Random springs in a harmonic nbo net: the zero-point energy

Atoms of mass 1 on the infinite nbo net (the face and edge centres of a cubic lattice, with square-planar bonds) have one displacement x each. A site has 4 neighbours. A bond costs ½K(x_i − x_j)², with K = 1. Independently, with probability 1/2, each bond has its stiffness multiplied by 1/4.
Bound the quantum ground-state energy per atom, e, with ħ = 1.

Bounds and ranges, including those in percent, are rounded outwards (lower ends down, upper ends up). Gaps and other percentages come from the printed bounds.

Let ξ = 1 or 1/4 be the factor on a bond's stiffness, so that ξ_k = ⟨ξᵏ⟩ = 5/8, 17/32, 65/128, 257/512, 1025/2048. With D the force-constant matrix in mass-weighted coordinates, e = ½ tr √D per atom. This is 0.96191 to 0.96196 if every ξ = 1, and 0.48095 to 0.48098 if every ξ = 1/4. It is jointly concave in the ξ's and, as a trace norm, jointly convex in their square roots. By Jensen's inequality, the uniform crystal with ξ = 5/8 gives e ≤ 0.7605, and that with ξ = 9/16 = ⟨√ξ⟩² gives e ≥ 0.7214. The latter is also the energy of two pure domains, up to rounding.

At most μ₀ = 1 mode per atom can have ω > 0. The moments μ_k = tr Dᵏ per atom are sums over closed walks on the springs. Staying on one has the weight K(1/m_i + 1/m_j), and stepping to another at the same atom ±K/m. Using one bond j times brings a factor ξ_j:
μ₁ = 4ξ₁ = 5/2
μ₂ = 8ξ₂ + 12ξ₁² = 143/16
μ₃ = 16ξ₃ + 72ξ₁ξ₂ + 24ξ₁³ = 2425/64
μ₄ = 32ξ₄ + 192ξ₁ξ₃ + 108ξ₂² + 312ξ₁²ξ₂ + 24ξ₁⁴ = 90055/512
μ₅ = 64ξ₅ + 480ξ₁ξ₄ + 600ξ₂ξ₃ + 1080ξ₁²ξ₃ + 1200ξ₁ξ₂² + 720ξ₁³ξ₂ = 221125/256

Now 2e sums ω over the modes, and μ_k sums ω²ᵏ. By Hölder's inequality, e ≤ ½√(μ₀μ₁) ≤ 0.7906 and e ≥ ½√(μ₁³/μ₂) ≥ 0.6611. Polynomials that are nonnegative for ω ≥ 0 and have no odd power beyond ω, summed over the modes, do better:
(ω − 1)²(ω − 2)²(ω² + 6ω + 11) = ω⁶ − 12ω⁴ + 75ω² − 108ω + 44 ≥ 0, so 216e ≤ 44μ₀ + 75μ₁ − 12μ₂ + μ₃, or e ≤ 0.7507.
ω(ω − 1.5)²(ω − 2.5)²(316ω³ + 2528ω² + 7201ω + 7680) = 316ω⁸ − 5597ω⁶ + 36387.25ω⁴ − 129135.9375ω² + 108000ω ≥ 0, so 216000e ≥ 129135.9375μ₁ − 36387.25μ₂ + 5597μ₃ − 316μ₄, or e ≥ 0.7135.

Such polynomials with n double roots need the moments up to μ_2n, and the best roots are Gauss nodes. The moments are exact, from an expansion in the fluctuations of ξ with the listed number of terms.
n | μ_2n/μ_(2n−1) | terms | e ≥ | e ≤ | gap/upper bound | seconds from n − 1 to n
2 | 4.64 | 115 | 0.7202 | 0.7490 | 3.8% | 0.003
3 | 5.11 | 927 | 0.7349 | 0.7443 | 1.3% | 0.007
4 | 5.38 | 7190 | 0.7393 | 0.7432 | 0.52% | 0.03
5 | 5.57 | 54886 | 0.74091 | 0.74279 | 0.25% | 0.2
6 | 5.71 | 415424 | 0.74159 | 0.74264 | 0.14% | 2
7 | 5.82 | 3124008 | 0.74193 | 0.74256 | 0.085% | 23
In all, 0.74193 ≤ e ≤ 0.74256.

The random mixture lies 2.83% to 2.93% above two pure domains. At other probabilities, with n = 6:
probability | μ₁ | μ₂ | e ≥ | e ≤ | excess over domains
0.1 | 3.7 | 17.5175 | 0.92064 | 0.92128 | 0.74% to 0.82%
0.25 | 3.25 | 14.046875 | 0.85655 | 0.85733 | 1.76% to 1.87%
0.75 | 1.75 | 4.671875 | 0.61597 | 0.61724 | 2.4% to 2.7%
0.9 | 1.3 | 2.5175 | 0.53563 | 0.53683 | 1.2% to 1.5%